Bottom of the lowest band, from local energies, in a tetragonal lattice with space group P4₂2₁2

A particle in the infinite continuum has H = −∇² + V, where

V = 2 C₁ + 3 C₂ − 1.5 C₃
C₁ = cos x cos z + cos y cos z
C₂ = sin x sin y cos z
C₃ = cos x sin 2z − cos y sin 2z

The coordinates are the phases bᵢ·r of the cell's reciprocal basis, so ∇² = ∂x² + ∂y² + 0.75∂z², with energies in units of ħ²b₁²/2m. Reciprocal vectors G = (h, j, l) have integer entries, and |G|² = h² + j² + 0.75l². Bound the least energy E₀, which is measured from V's mean.

Bounds are rounded outwards (lower ones down, upper ones up). Percentages come from the printed numbers.

Term by term V ≥ −(2×2 + 3×1 + 1.5×2) = −10, and subdividing the cell proves V ≥ v = −4.34. To improve on E₀ ≥ −4.34, write H = (∇ + ∇S)†·(∇ + ∇S) + ε, with S real and periodic. Here ε = V + ∇²S − |∇S|² is the local energy of exp(−S). The first term is nonnegative and annihilates exp(−S), so min ε ≤ E₀ ≤ max ε (Barta).

Build S from C₁, C₂ and C₃. Each symmetrized wave C below has −∇²C = tC, so its coefficient in ∇Cᵢ·∇Cⱼ is that in CᵢCⱼ times (tᵢ + tⱼ − t)/2.

wave | t | size at most
C₁ | 1.75 | 2
C₂ | 2.75 | 1
C₃ | 4 | 2
C₄ = cos x cos y | 2 | 1
C₅ = cos 2z | 3 | 1
C₆ = cos 2x + cos 2y | 4 | 2
C₇ = cos 2x sin z − cos 2y sin z | 4.75 | 2
C₈ = sin 2x sin y + sin x sin 2y | 5 | 2
C₉ = cos x cos y cos 2z | 5 | 1
C₁₀ = sin 2x sin y sin z − sin x sin 2y sin z | 5.75 | 2
C₁₁ = cos 2x cos 2z + cos 2y cos 2z | 7 | 2
C₁₂ = cos 2x cos 2y | 8 | 1
C₁₃ = sin 2x sin y cos 2z + sin x sin 2y cos 2z | 8 | 2
C₁₄ = cos 2x sin 3z − cos 2y sin 3z | 10.75 | 2
C₁₅ = cos 2x cos 2y cos 2z | 11 | 1
C₁₆ = sin 2x sin y sin 3z − sin x sin 2y sin 3z | 11.75 | 2
C₁₇ = cos 4z | 12 | 1
C₁₈ = cos x cos y cos 4z | 14 | 1
C₁₉ = cos 2x cos 4z + cos 2y cos 4z | 16 | 2

C₁² = 1/2 + C₄ + (1/2) C₅ + (1/4) C₆ + C₉ + (1/4) C₁₁, so |∇C₁|² = 7/8 + (3/4) C₄ + (1/8) C₅ − (1/16) C₆ − (3/4) C₉ − (7/16) C₁₁
C₁C₂ = (1/4) C₈ + (1/4) C₁₃, so ∇C₁·∇C₂ = −(1/16) C₈ − (7/16) C₁₃
C₁C₃ = (1/4) C₇ + (1/4) C₁₄, so ∇C₁·∇C₃ = (1/8) C₇ − (5/8) C₁₄
C₂² = 1/8 + (1/8) C₅ − (1/8) C₆ − (1/8) C₁₁ + (1/8) C₁₂ + (1/8) C₁₅, so |∇C₂|² = 11/32 + (5/32) C₅ − (3/32) C₆ + (3/32) C₁₁ − (5/32) C₁₂ − (11/32) C₁₅
C₂C₃ = (1/4) C₁₀ + (1/4) C₁₆, so ∇C₂·∇C₃ = (1/8) C₁₀ − (5/8) C₁₆
C₃² = 1/2 − C₄ + (1/4) C₆ − (1/2) C₁₇ + C₁₈ − (1/4) C₁₉, so |∇C₃|² = 2 − 3 C₄ + (1/2) C₆ + C₁₇ − 3 C₁₈ + C₁₉

For S = s₁C₁ + s₂C₂ + s₃C₃, ε has mean −0.875 s₁² − 0.34375 s₂² − 2 s₃², and its terms include C₁ times 2 − 1.75 s₁, C₂ times 3 − 2.75 s₂ and C₃ times −1.5 − 4 s₃.

The coefficients 8/7, 12/11 and −0.375 would make ∇²S cancel V. Tuned for a term-by-term estimate, S = 0.37 C₁ + 0.63 C₂ − 0.25 C₃ gives
ε = −0.381221875 + 1.3525 C₁ + 1.2675 C₂ − 0.5 C₃ + 0.084825 C₄ − 0.079128125 C₅ + 0.014515625 C₆ + 0.023125 C₇ + 0.0291375 C₈ + 0.102675 C₉ + 0.039375 C₁₀ + 0.022684375 C₁₁ + 0.062015625 C₁₂ + 0.2039625 C₁₃ − 0.115625 C₁₄ + 0.136434375 C₁₅ − 0.196875 C₁₆ − 0.0625 C₁₇ + 0.1875 C₁₈ − 0.0625 C₁₉.
The waves add up to at most 7.104 in size, so E₀ ≥ −7.49, which is no better than v.

Tuned for the true minimum, S = 0.65 C₁ + 0.67 C₂ − 0.21 C₃ gives
ε = −0.612196875 + 0.8625 C₁ + 1.1575 C₂ − 0.66 C₃ − 0.184575 C₄ − 0.122953125 C₅ + 0.046440625 C₆ + 0.034125 C₇ + 0.0544375 C₈ + 0.316875 C₉ + 0.035175 C₁₀ + 0.142759375 C₁₁ + 0.070140625 C₁₂ + 0.3810625 C₁₃ − 0.170625 C₁₄ + 0.154309375 C₁₅ − 0.175875 C₁₆ − 0.0441 C₁₇ + 0.1323 C₁₈ − 0.0441 C₁₉.
At (π/2, π/2, π), ε ≈ −2.00, and subdivision proves −2.01 ≤ ε ≤ 1.8 everywhere.

Since min ε is concave in S, it can be maximized numerically, and then proved by subdivision. The listed waves join S in order of their terms' sizes in the last ε above. The shortfall is measured from the upper end of −1.5296 ≤ E₀ ≤ −1.5295, which Ritz's method and a Schur complement give in 519 fully symmetric functions (the ground state is positive, so it has that symmetry).

waves in S | rounded coefficients of C₁, C₂, C₃ | E₀ ≥ | relative shortfall | time
C₁, C₂ and C₃ | 0.64, 0.67, −0.20 | −1.996 | 31% | 0.5 s
+ C₁₃, C₁₆ | 0.73, 0.74, −0.20 | −1.924 | 26% | 5.6 s
+ C₉, C₁₁, C₁₄ | 0.81, 0.76, −0.22 | −1.865 | 22% | 3.4 s
+ C₄, C₅, C₈, C₁₅, C₁₈ | 0.83, 0.84, −0.30 | −1.726 | 13% | 0.7 s
+ C₆, C₇, C₁₀, C₁₂, C₁₇, C₁₉ | 0.83, 0.84, −0.27 | −1.673 | 9.4% | 0.9 s
+ 19 more from the previous row's ε | 0.90, 0.89, −0.28 | −1.613 | 5.5% | 1.6 s

Add one wave to C₁, C₂ and C₃ and optimize again, for six of the 16 others. C₁₁ with a rounded coefficient of 0.0068 gives E₀ ≥ −1.974 (removing 4.7% of the shortfall) and C₁₃ with 0.020 gives −1.924 (15%). C₄, C₉, C₁₄ and C₁₆ each remove little or nothing.

Second-order perturbation theory gives −2²×(1/2)/1.75 − 3²×(1/8)/2.75 − 1.5²×(1/2)/4 ≈ −1.833, which is provably too low, by about 20% of |E₀|.